Bounds on ground-state correlations in the infinite-U Hubbard model on the staggered dimer ladder at n = 1/4

Spin-½ electrons move on an infinite one-dimensional lattice with sites A, B, C and D in each cell, and the operators c are projected so that no site is doubly occupied. Each cell's bonds, with the far end's cell offset in brackets, are of three types:
  α (strong legs): A–B, D–C(1), with t = 1
  β (weak legs): C–D, B–A(1), with t = 0.5
  γ (rungs): A–C, B–D, with t = 0.25
Each site has three bonds.

  H = −Σ_bonds t T_ij,

with T_ij = Σ_σ (c†_iσ c_jσ + h.c.) and n_i = n_i↑ + n_i↓. There are n = 1/4 electrons per site, or 1 per cell, and e is the ground-state energy per site. What can be proved about ⟨S(A0)·S(B0)⟩ and ⟨T(B0,D0)⟩, with S_i the spin at i, and about other local means, in any ground state averaged over the translations and point symmetries of H? Sites are named by position, so B1 is site B of cell 1.

Bounds and proved ranges are rounded outwards (lower ends down, upper ends up), and a tiny safety margin can shift even round values. Percentages and ratios come from the printed numbers.

Averaging also over spin rotations changes none of the means bounded here. The state's expectation values (moments) have the given density, and obey four more kinds of constraint. Minimizing and maximizing a mean over all symmetric moments that do so is a semidefinite program, whose dual certifies the range.

Positivity: ⟨O†O⟩ ≥ 0 for every O on one bond, and for all linear combinations of the following. Operators are taken from windows: those of radius 0 to 5, counted in bonds, around the sites B0 A1 hold 2, 6, 10, 14, 18 and 22 sites. The largest supplies c_i. That of radius 1 supplies S_i; n_i; c†_i c_j; c_i c_j; ñ_i c_j; S_i c_j; S_i S_j; S_i c_l; ñ_i c_l. Here a pair i, j is a bond; l is two bonds from i; ñ_i = n_i − 2/3. Adjoints and all spin components are included. Positivity is also imposed for all O on the sites A0 B0 C0 D0. These involve 570 moments and give e ≥ −0.3828.

Energy: a ground state lies below every trial state. Uncorrelated sites, filled at random, have energy 0. A Fermi sea with one fixed spin direction on each site (a net spin of 0.12 per site) gives e ≤ −0.3524. Matrix-product states of bond dimension 16, 40 and 100 give e ≤ −0.3655, −0.3676 and −0.3681. So the moments' energy is held below −0.3681.

Stationarity: ⟨[H, O]⟩ = 0 for every number-conserving O. A search among O of low degree gave four independent equations with no new moments, raising the bound to −0.3827.

Stability: the state is a ground state of H − μN for some chemical potential μ, so ⟨O†[H − μN, O]⟩ ≥ 0. This is imposed for linear combinations of one-site operators from the window of radius 1. Since μ is unknown, they have to conserve N. For Hermitian O it is the sum rule ⟨[O, [H, O]]⟩ ≥ 0:
  O = n(A1) gives ⟨T(A1,B1)⟩ + 0.25⟨T(A1,C1)⟩ + 0.5⟨T(B0,A1)⟩ ≥ 0.

The table has the proved ranges as constraints are added, and then as some are weakened again.
constraints | ⟨S(A0)·S(B0)⟩ | ⟨T(B0,D0)⟩ | seconds
single bonds and energy | −0.0521 to 0.0174 | −0.056 to 0.501 | <0.1
positivity and energy | −0.0201 to 0.0073 | 0.074 to 0.475 | 2
+ stationarity | −0.0201 to 0.0059 | 0.074 to 0.469 | 2
+ stability | −0.0201 to 0.0059 | 0.074 to 0.469 | 2
all four, with the mean-field ceiling −0.3524 | −0.0328 to 0.0100 | −0.054 to 0.487 | 2
no energy ceiling | −0.1876 to 0.0626 | −0.305 to 0.501 | 2
no energy ceiling and no stability | −0.1876 to 0.0626 | −0.501 to 0.501 | 2
For ⟨S(A0)·S(B0)⟩, stationarity narrows the range by 5.1%. With no ceiling it is 9.6 times as wide. For ⟨T(B0,D0)⟩, stationarity narrows the range by 1.5%. With no ceiling it is 2.0 times as wide, and there stability cuts 20% of the range.

With all constraints, the proved ranges are these, beside uncertified values.
mean | bonds apart | proved range | best trial state | mean field
⟨T(B0,D0)⟩ | 1 | 0.074 to 0.469 | 0.335 | 0.165
⟨T(A0,B0)⟩ | 1 | 0.420 to 0.494 | 0.466 | 0.471
⟨T(B0,A1)⟩ | 1 | 0.309 to 0.469 | 0.373 | 0.385
⟨T(A0,D0)⟩ | 2 | 0.066 to 0.405 | 0.301 | 0.119
⟨T(A0,A1)⟩ | 2 | 0.189 to 0.413 | 0.278 | 0.274
⟨S(A0)·S(B0)⟩ | 1 | −0.0201 to 0.0059 | −0.0028 | 0.0017
⟨S(B0)·S(A1)⟩ | 1 | −0.039 to 0.013 | −0.006 | 0.006
⟨S(B0)·S(D0)⟩ | 1 | −0.064 to 0.021 | −0.032 | 0.014
⟨S(A0)·S(A1)⟩ | 2 | −0.053 to 0.019 | −0.005 | 0.011
⟨S(A0)·S(D0)⟩ | 2 | −0.056 to 0.021 | −0.031 | 0.015
⟨n(B0) n(A1)⟩ | 1 | 0.000 to 0.065 | 0.032 | 0.026
⟨n(A0) n(B0)⟩ | 1 | 0.000 to 0.033 | 0.010 | 0.007
⟨n(B0) n(D0)⟩ | 1 | 0.008 to 0.095 | 0.046 | 0.056
⟨n(A0) n(D0)⟩ | 2 | 0.021 to 0.096 | 0.053 | 0.059
⟨n(A0) n(A1)⟩ | 2 | 0.004 to 0.090 | 0.048 | 0.044

The sign of the spin correlation is left open for ⟨S(A0)·S(B0)⟩, ⟨S(B0)·S(A1)⟩, ⟨S(B0)·S(D0)⟩, ⟨S(A0)·S(A1)⟩ and ⟨S(A0)·S(D0)⟩. The ranges exclude none of the mean-field values. The energy itself is known to 4.0% of the 0.3681 gained over the uncorrelated sites: −0.3827 ≤ e ≤ −0.3681.